Li₃He¹⁰⁺ as a chain of two pairs: a lower bound from the local energy, built term by term

An electron moves around these fixed nuclei, with positions (x, y, z) in bohr:
  1: charge 2 at (0, 0, −1.274)
  2: charge 3 at (0, 0, −0.674)
  3: charge 3 at (0, 0, 0.226)
  4: charge 3 at (0, 0, 0.826)
E is the ground-state energy. In atomic units, without the constant repulsion between the nuclei, H = −∇²/2 + V, where V is the sum over the nuclei of −(charge)/(distance from the nucleus). Write Δ for ∇².
A variational calculation with many Gaussians gives E ≈ −14.50 (computed). The task is to prove a lower bound without a basis set.

Terms that are alike share a coefficient, and are written as sums:
  Σ is over all the nuclei
  Σ_A is over nucleus 1
  Σ_B is over nucleus 2
  Σ_C is over nucleus 3
  Σ_D is over nucleus 4
  Σ_K is over the pair (1, 2), 0.60 apart
  Σ_L is over the pair (3, 4), 0.60 apart
  Σ_M is over the pair (2, 3), 0.90 apart
Inside a sum, a is the electron's distance from the first nucleus and b from the second. So |∇a| = 1 and Δa = 2/a, and c = ∇a·∇b is the cosine of the angle between the directions to the two nuclei. Also r² = x² + y² + z².

The local energy of φ = exp(−S) is
  W = Hφ/φ = V + ΔS/2 − |∇S|²/2.
For any state ψ, integration by parts gives ⟨ψ|H − W|ψ⟩ = ∫|∇ψ − ψ∇φ/φ|²/2 ≥ 0, so E ≥ inf W (Barta's inequality). Here S must be finite inside the region. It may have cusps, but no kink across a surface, which would add a delta function to W. W is concave in the coefficients of S, so optimizing them is a convex problem with one constraint for each configuration, and only a few constraints are active. Adding a multiple of f to S changes W at the rate Δf/2 − ∇S·∇f. It can raise the best bound by at most its coefficient times the sum of these rates, weighted by the active constraints' Lagrange multipliers. Limits are for ε → 0⁺. Where W diverges, the constraint is that its leading coefficient is not negative, and the rates are those of that coefficient. The rates use the printed coefficients. Multipliers and optimized values are only computed. The multipliers add up to 1, apart from those where W diverges, and negligible ones are left out. “Proved” means that W ≥ the bound was verified for all configurations by interval arithmetic on boxes, with 1/r as a coordinate far away, and with each pole bounded through its coefficient. Proved bounds are rounded down, and the gaps and their percentages come from the bounds and E as printed.

Start with S = α Σ_A(a) + β Σ_B(a) + γ Σ_C(a) + δ Σ_D(a), a product of orbitals on all the nuclei. W's poles at the nuclei must not be negative, so α ≥ 2, β ≥ 3, γ ≥ 3 and δ ≥ 3. But far away all the ∇a are parallel, so |∇S|² tends to at least 121, and the best bound is only −121/2. S needs each cusp only near its own nucleus.

Each new term comes from a scan of simple ones, with additive constants sized from the variational calculation. Every candidate in turn is added, with all the coefficients roughly optimized, and one is picked by how close its bound comes to the computed E, with a penalty for a long formula. The other candidates shown are sampled afterwards, favouring those that gain, but leaving out any that beat it or nearly tie. Pairs of the candidates shown are tried too, though some may be skipped. A pair is kept only if it looks clearly better than those tried that include the term picked and have no tiny coefficient. The search also tries dropping a term that it added earlier, or changing any additive constant in it. These tries are reported only when they are adopted.

Round 1. About 310 candidates are tried for a term ηf, including these:
  f = ln(Σ(exp(−1.5a))), for which, with m for the sum, ∇m = Σ((−1.5 exp(−1.5a))∇a), Δm = Σ((2.25 − 3/a) exp(−1.5a)) and Δf = Δm/m − |∇m|²/m².
  f = ln(Σ_A(exp(−3a)) + Σ_B(exp(−3a)) + 2 Σ_C(exp(−3a)) + Σ_D(exp(−3a))).
  f = Σ_A(√(0.5 + a²)), Δf = Σ_A(3/√(0.5 + a²) − a²/((0.5 + a²)√(0.5 + a²))).
  f = Σ_L(ln(0.05 + ab)), Δf = Σ_L(2a/(b(0.05 + ab)) + 2b/(a(0.05 + ab)) + 2c/(0.05 + ab) − a²/(0.05 + ab)² − b²/(0.05 + ab)² − 2abc/(0.05 + ab)²).
  f = Σ_L(b/(0.1 + a)), Δf = Σ_L(2/(b(0.1 + a)) − 2b/(a(0.1 + a)²) − 2c/(0.1 + a)² + 2b/(0.1 + a)³).
  f = Σ_M(ln(a² + b²)), Δf = Σ_M(12/(a² + b²) − 4a²/(a² + b²)² − 4b²/(a² + b²)² − 8abc/(a² + b²)²).
  f = z²/(0.05 + r²)², Δf = 2/(0.05 + r²)² − 28z²/(0.05 + r²)³ + 24r²z²/(0.05 + r²)⁴.
With all the coefficients optimized again:
  f | best η | bound
  ln(Σ(exp(−1.5a))) | −3.3 | −15.5
  ln(Σ_A(exp(−3a)) + Σ_B(exp(−3a)) + 2 Σ_C(exp(−3a)) + Σ_D(exp(−3a))) | −1.2 | −15.0
  Σ_A(√(0.5 + a²)) | no gain (meaning under about 1% of what is left to gain)
  Σ_L(ln(0.05 + ab)) | 1.3 | −37.0
  Σ_L(b/(0.1 + a)) | −0.14 | −38.2
  Σ_M(ln(a² + b²)) | no gain
  z²/(0.05 + r²)² | no gain
Keep ln(Σ_A(exp(−3a)) + Σ_B(exp(−3a)) + 2 Σ_C(exp(−3a)) + Σ_D(exp(−3a))), so that S = α Σ_A(a) + β Σ_B(a) + γ Σ_C(a) + δ Σ_D(a) + η ln(Σ_A(exp(−3a)) + Σ_B(exp(−3a)) + 2 Σ_C(exp(−3a)) + Σ_D(exp(−3a))).
With η = −1.24, δ = 0.8, γ = −0.3, β = 0.3 and α = 0.27, E ≥ −15.01 is proved, which leaves a gap of 0.51 to the computed E.
At the optimum, the active constraints are:
  (1) (0.328, 0, 0.603), 0.40 from nucleus 4: multiplier 0.57
  (2) (0.23, 0, −0.72), 0.23 from nucleus 2: multiplier 0.43
  (3) (ε, 0, 0.226), on nucleus 3: εW → γ − 2.67η − 3 (to three digits), multiplier 0.52

Round 2. About 310 candidates are tried for a term ζf, including these:
  f = Σ_K((a − b)²), Δf = Σ_K(12 − 4a/b − 4b/a − 4c).
  f = ln(Σ(1/(0.2 + a))), for which, with m for the sum, ∇m = Σ((−1/(0.2 + a)²)∇a), Δm = Σ(2/(0.2 + a)³ − 2/(a(0.2 + a)²)) and Δf = Δm/m − |∇m|²/m².
  f = Σ_B(ln(0.1 + a)), Δf = Σ_B(2/(a(0.1 + a)) − 1/(0.1 + a)²).
  f = Σ_B(ln(0.5 + a)), Δf = Σ_B(2/(a(0.5 + a)) − 1/(0.5 + a)²).
  f = z²/(0.5 + r²)², Δf = 2/(0.5 + r²)² − 28z²/(0.5 + r²)³ + 24r²z²/(0.5 + r²)⁴.
One more from the sample is left out, because its weighted sum of rates is unreliable.
With all the coefficients optimized again:
  f | rates at (1), (2), (3) | weighted sum | best ζ | bound
  Σ_K((a − b)²) | 0.0074, 1.6, 0 | 0.69 | 0.40 | −14.84
  ln(Σ(1/(0.2 + a))) | 1.75, 0.951, −3.23 | −0.27 | −0.050 | −14.98
  Σ_B(ln(0.1 + a)) | −0.82, −1.4, 0 | −1.1 | −0.031 | −14.97
  Σ_B(ln(0.5 + a)) | −0.59, 0.45, 0 | −0.14 | −0.084 | −14.98
  z²/(0.5 + r²)² | −0.75, −1.1, 0 | −0.90 | −0.14 | −14.89
Keep Σ_K((a − b)²), so that S = α Σ_A(a) + β Σ_B(a) + γ Σ_C(a) + δ Σ_D(a) + η ln(Σ_A(exp(−3a)) + Σ_B(exp(−3a)) + 2 Σ_C(exp(−3a)) + Σ_D(exp(−3a))) + ζ Σ_K((a − b)²).
With ζ = 0.4, η = −1.16, δ = 0.8, γ = −0.1, β = 0.86 and α = −0.36, E ≥ −14.86 is proved, which leaves a gap of 0.36.
At the optimum, the active constraints are:
  (1) (0.327, 0, 0.624), 0.38 from nucleus 4: multiplier 0.79
  (2) (0, 0, −0.19), 0.42 from nucleus 3: multiplier 0.14
  (3) (0, 0, −0.82), 0.15 from nucleus 2: multiplier 0.06
  (4) (0, 0, −1.43), 0.16 from nucleus 1: multiplier 0.01
  (5) (ε, 0, 0.226), on nucleus 3: εW → γ − 2.67η − 3 (to three digits), multiplier 0.62

Round 3. About 300 candidates are tried for a term κf, including these:
  f = Σ_B(1/(0.2 + a²)), Δf = Σ_B(8a²/(0.2 + a²)³ − 6/(0.2 + a²)²).
  f = ln(Σ_A(exp(−6a)) + Σ_B(exp(−6a)) + 0.1 Σ_C(exp(−6a)) + Σ_D(exp(−6a))).
  f = Σ_L(ab/(a + b)), Δf = Σ_L(2a/(b(a + b)) + 2b/(a(a + b)) + 2c/(a + b) − 2a(2 + c)/(a + b)² − 2b(2 + c)/(a + b)² + 4ab(1 + c)/(a + b)³).
  f = ln(Σ_A(exp(−2.5a)) + Σ_B(exp(−2.5a)) + Σ_C(exp(−2.5a)) + 10 Σ_D(exp(−2.5a))).
  f = Σ_D(1/(0.05 + a²)), Δf = Σ_D(8a²/(0.05 + a²)³ − 6/(0.05 + a²)²).
  f = ln(30 Σ_A(exp(−4a)) + Σ_B(exp(−4a)) + Σ_C(exp(−4a)) + Σ_D(exp(−4a))).
  f = Σ_L(1/(a + b)), Δf = Σ_L(−2/(a(a + b)²) − 2/(b(a + b)²) + 4(1 + c)/(a + b)³).
With all the coefficients optimized again:
  f | rates at (1), (2), (3), (4), (5) | weighted sum | best κ | bound
  Σ_B(1/(0.2 + a²)) | 1.2, −12, −35, 12, 0 | −2.7 | −0.0078 | −14.83
  ln(Σ_A(exp(−6a)) + Σ_B(exp(−6a)) + 0.1 Σ_C(exp(−6a)) + Σ_D(exp(−6a))) | −0.094, −9.1, −15, −9.6, −4.5 | −5.1 | −0.024 | −14.75
  Σ_L(ab/(a + b)) | −0.53, 0.26, −1.2, −2.1, 1 | 0.14 | 0.13 | −14.83
  ln(Σ_A(exp(−2.5a)) + Σ_B(exp(−2.5a)) + Σ_C(exp(−2.5a)) + 10 Σ_D(exp(−2.5a))) | −0.14, 0.48, −5.1, −1.3, −0.74 | −0.82 | −0.24 | −14.69
  Σ_D(1/(0.05 + a²)) | 45, 3.4, 1.5, 0.84, 0 | 36 | 0.0039 | −14.73
  ln(30 Σ_A(exp(−4a)) + Σ_B(exp(−4a)) + Σ_C(exp(−4a)) + Σ_D(exp(−4a))) | 4.10, −2.44, −17.5, −6.86, −3.35 | −0.30 | no gain
  Σ_L(1/(a + b)) | 3.7, 1.2, 0.85, 0.61, −2.8 | 1.4 | 0.030 | −14.81
Keep ln(Σ_A(exp(−2.5a)) + Σ_B(exp(−2.5a)) + Σ_C(exp(−2.5a)) + 10 Σ_D(exp(−2.5a))), so that S = α Σ_A(a) + β Σ_B(a) + γ Σ_C(a) + δ Σ_D(a) + η ln(Σ_A(exp(−3a)) + Σ_B(exp(−3a)) + 2 Σ_C(exp(−3a)) + Σ_D(exp(−3a))) + ζ Σ_K((a − b)²) + κ ln(Σ_A(exp(−2.5a)) + Σ_B(exp(−2.5a)) + Σ_C(exp(−2.5a)) + 10 Σ_D(exp(−2.5a))).
With κ = −0.24, ζ = 0.4, η = −1, δ = 0.34, γ = 0.15, β = 0.9 and α = −0.404, E ≥ −14.696 is proved, which leaves a gap of 0.20.

Round 4. About 290 candidates are tried for a term νf, including these:
  f = Σ_D(√(0.2 + a²)), Δf = Σ_D(3/√(0.2 + a²) − a²/((0.2 + a²)√(0.2 + a²))).
  f = Σ_M((a − b)⁴), Δf = Σ_M(8(a − b)³/a − 8(a − b)³/b + 24(1 − c)(a − b)²).
  f = Σ_L(ln(0.5 + ab)), Δf = Σ_L(2a/(b(0.5 + ab)) + 2b/(a(0.5 + ab)) + 2c/(0.5 + ab) − a²/(0.5 + ab)² − b²/(0.5 + ab)² − 2abc/(0.5 + ab)²).
  f = Σ_D(1/(0.05 + a²)).
With all the coefficients optimized again:
  f | best ν | bound
  Σ_D(√(0.2 + a²)) | 0.31 | −14.664
  Σ_M((a − b)⁴) | −0.0053 | −14.683
  Σ_L(ln(0.5 + ab)) | 0.073 | −14.675
  Σ_D(1/(0.05 + a²)) | 0.0015 | −14.680
Keep Σ_D(√(0.2 + a²)), so that S = α Σ_A(a) + β Σ_B(a) + γ Σ_C(a) + δ Σ_D(a) + η ln(Σ_A(exp(−3a)) + Σ_B(exp(−3a)) + 2 Σ_C(exp(−3a)) + Σ_D(exp(−3a))) + ζ Σ_K((a − b)²) + κ ln(Σ_A(exp(−2.5a)) + Σ_B(exp(−2.5a)) + Σ_C(exp(−2.5a)) + 10 Σ_D(exp(−2.5a))) + ν Σ_D(√(0.2 + a²)).
With ν = 0.3, κ = −0.19, ζ = 0.45, η = −1.044, δ = 0.23, γ = 0.07, β = 0.85 and α = −0.27, E ≥ −14.672 is proved, which leaves a gap of 0.17.
At the optimum, the active constraints are:
  (1) (0.37, 0, −0.26), 0.56 from nucleus 2: multiplier 0.6
  (2) (0.3, 0, 0.56), 0.40 from nucleus 4: multiplier 0.33
  (3) (0, 0, 0.94), 0.11 from nucleus 4: multiplier 0.06
  (4) (0, 0, −1.53), 0.26 from nucleus 1: multiplier 0.01
  (5) (ε, 0, 0.226), on nucleus 3: εW → γ − 2.67η − 0.744κ − 3 (to three digits), multiplier 0.74
  (6) (ε, 0, −0.674), on nucleus 2: εW → β − 2.29η − 1.2ζ − 1.6κ − 3 (to three digits), multiplier 0.083

Round 5. About 280 candidates are tried for a term τf, including these:
  f = Σ_L(1/(0.2 + ab)), Δf = Σ_L(−2a/(b(0.2 + ab)²) − 2b/(a(0.2 + ab)²) − 2c/(0.2 + ab)² + 2a²/(0.2 + ab)³ + 2b²/(0.2 + ab)³ + 4abc/(0.2 + ab)³).
  f = ln(Σ_A(exp(−2.5a)) + 30 Σ_B(exp(−2.5a)) + Σ_C(exp(−2.5a)) + Σ_D(exp(−2.5a))).
  f = Σ_K(1/(0.5 + ab)), Δf = Σ_K(−2a/(b(0.5 + ab)²) − 2b/(a(0.5 + ab)²) − 2c/(0.5 + ab)² + 2a²/(0.5 + ab)³ + 2b²/(0.5 + ab)³ + 4abc/(0.5 + ab)³).
  f = 1/(0.5 + r²), Δf = 8r²/(0.5 + r²)³ − 6/(0.5 + r²)².
  f = Σ_M((a − b)²/(a + b)²), Δf = Σ_M(4(a − b)/(a(a + b)²) − 4(a − b)/(b(a + b)²) + 4(1 − c)/(a + b)² − 4(a − b)²/(a(a + b)³) − 4(a − b)²/(b(a + b)³) + 12(1 + c)(a − b)²/(a + b)⁴).
  f = Σ_L(ln(0.5 + (a − b)²)), Δf = Σ_L(4(a − b)/(a(0.5 + (a − b)²)) − 4(a − b)/(b(0.5 + (a − b)²)) + 4(1 − c)/(0.5 + (a − b)²) + 8(a − b)²(c − 1)/(0.5 + (a − b)²)²).
  f = ln(Σ_A(exp(−1.5a)) + Σ_B(exp(−1.5a)) + Σ_C(exp(−1.5a)) + 0.5 Σ_D(exp(−1.5a))).
With all the coefficients optimized again:
  f | rates at (1), (2), (3), (4), (5), (6) | weighted sum | best τ | bound
  Σ_L(1/(0.2 + ab)) | 4.4, 5.1, −15, 1.1, −15, 0 | −7.7 | −0.0092 | −14.612
  ln(Σ_A(exp(−2.5a)) + 30 Σ_B(exp(−2.5a)) + Σ_C(exp(−2.5a)) + Σ_D(exp(−2.5a))) | −1.4, 2.4, −0.91, 8.2, −0.57, −2.5 | −0.65 | −0.052 | −14.639
  Σ_K(1/(0.5 + ab)) | 0.18, 0.59, 1.1, 4.6, 0, −2.4 | 0.22 | 0.14 | −14.647
  1/(0.5 + r²) | 1.1, 1.9, 4.2, 1.8, 0, 0 | 1.6 | 0.021 | −14.642
  Σ_M((a − b)²/(a + b)²) | 1.7, 1.1, 0.98, 0.76, −4.4, −4.4 | −2.2 | −0.015 | −14.638
  Σ_L(ln(0.5 + (a − b)²)) | −0.18, 3.7, −10, −0.20, −1.4, 0 | −0.53 | −0.017 | −14.659
  ln(Σ_A(exp(−1.5a)) + Σ_B(exp(−1.5a)) + Σ_C(exp(−1.5a)) + 0.5 Σ_D(exp(−1.5a))) | 0.55, 0.75, −0.33, 2.8, −0.96, −0.87 | −0.20 | −0.16 | −14.642
Keep Σ_L(1/(0.2 + ab)), so that S = α Σ_A(a) + β Σ_B(a) + γ Σ_C(a) + δ Σ_D(a) + η ln(Σ_A(exp(−3a)) + Σ_B(exp(−3a)) + 2 Σ_C(exp(−3a)) + Σ_D(exp(−3a))) + ζ Σ_K((a − b)²) + κ ln(Σ_A(exp(−2.5a)) + Σ_B(exp(−2.5a)) + Σ_C(exp(−2.5a)) + 10 Σ_D(exp(−2.5a))) + ν Σ_D(√(0.2 + a²)) + τ Σ_L(1/(0.2 + ab)).
With τ = −0.009, ν = 0.5, κ = −0.14, ζ = 0.39, η = −1.052, δ = 0.2, γ = −0.032, β = 0.837 and α = −0.203, E ≥ −14.616 is proved, which leaves a gap of 0.12.
At the optimum, the active constraints with the largest multipliers, apart from those where W diverges, are:
  (1) (0.42, 0, −0.69), 0.42 from nucleus 2: multiplier 0.4092
  (2) (0.26, 0, 0.56), 0.37 from nucleus 4: multiplier 0.22
  (3) (0.21, 0, 0.24), 0.21 from nucleus 3: multiplier 0.18
  (4) (0.35, 0, −0.24), 0.56 from nucleus 2: multiplier 0.1

Round 6. About 260 candidates are tried for a term ξf, including these:
  f = Σ_M(ab/(a + b)), Δf = Σ_M(2a/(b(a + b)) + 2b/(a(a + b)) + 2c/(a + b) − 2a(2 + c)/(a + b)² − 2b(2 + c)/(a + b)² + 4ab(1 + c)/(a + b)³).
  f = ln(5 Σ_A(exp(−1.5a)) + Σ_B(exp(−1.5a)) + Σ_C(exp(−1.5a)) + Σ_D(exp(−1.5a))).
  f = Σ_M(1/(a² + b²)), Δf = Σ_M(−12/(a² + b²)² + 8a²/(a² + b²)³ + 8b²/(a² + b²)³ + 16abc/(a² + b²)³).
  f = ln(Σ(exp(−6a))), for which, with m for the sum, ∇m = Σ((−6 exp(−6a))∇a), Δm = Σ((36 − 12/a) exp(−6a)) and Δf = Δm/m − |∇m|²/m².
  f = Σ_A(a²/(1 + a)), Δf = Σ_A(6/(1 + a) − 6a/(1 + a)² + 2a²/(1 + a)³).
  f = Σ_D(ln(0.5 + a²)), Δf = Σ_D(6/(0.5 + a²) − 4a²/(0.5 + a²)²).
  f = Σ_K(a/(1 + b)), Δf = Σ_K(2/(a(1 + b)) − 2a/(b(1 + b)²) − 2c/(1 + b)² + 2a/(1 + b)³).
With all the coefficients optimized again:
  f | best ξ | bound
  Σ_M(ab/(a + b)) | 0.044 | −14.606
  ln(5 Σ_A(exp(−1.5a)) + Σ_B(exp(−1.5a)) + Σ_C(exp(−1.5a)) + Σ_D(exp(−1.5a))) | no gain
  Σ_M(1/(a² + b²)) | 0.0015 | −14.609
  ln(Σ(exp(−6a))) | no gain
  Σ_A(a²/(1 + a)) | 0.32 | −14.588
  Σ_D(ln(0.5 + a²)) | 0.075 | −14.604
  Σ_K(a/(1 + b)) | −0.20 | −14.594
Keep Σ_A(a²/(1 + a)), so that S = α Σ_A(a) + β Σ_B(a) + γ Σ_C(a) + δ Σ_D(a) + η ln(Σ_A(exp(−3a)) + Σ_B(exp(−3a)) + 2 Σ_C(exp(−3a)) + Σ_D(exp(−3a))) + ζ Σ_K((a − b)²) + κ ln(Σ_A(exp(−2.5a)) + Σ_B(exp(−2.5a)) + Σ_C(exp(−2.5a)) + 10 Σ_D(exp(−2.5a))) + ν Σ_D(√(0.2 + a²)) + τ Σ_L(1/(0.2 + ab)) + ξ Σ_A(a²/(1 + a)).
With ξ = 0.3, τ = −0.013, ν = 0.64, κ = −0.11, ζ = 0.38, η = −1.067, δ = 0.176, γ = −0.095, β = 0.84 and α = −0.42, E ≥ −14.593 is proved, which leaves a gap of 0.093.

In all, S = −0.42 Σ_A(a) + 0.84 Σ_B(a) − 0.095 Σ_C(a) + 0.176 Σ_D(a) − 1.067 ln(Σ_A(exp(−3a)) + Σ_B(exp(−3a)) + 2 Σ_C(exp(−3a)) + Σ_D(exp(−3a))) + 0.38 Σ_K((a − b)²) − 0.11 ln(Σ_A(exp(−2.5a)) + Σ_B(exp(−2.5a)) + Σ_C(exp(−2.5a)) + 10 Σ_D(exp(−2.5a))) + 0.64 Σ_D(√(0.2 + a²)) − 0.013 Σ_L(1/(0.2 + ab)) + 0.3 Σ_A(a²/(1 + a))
gives E ≥ −14.593. The gap is 0.64% of the binding energy, −E.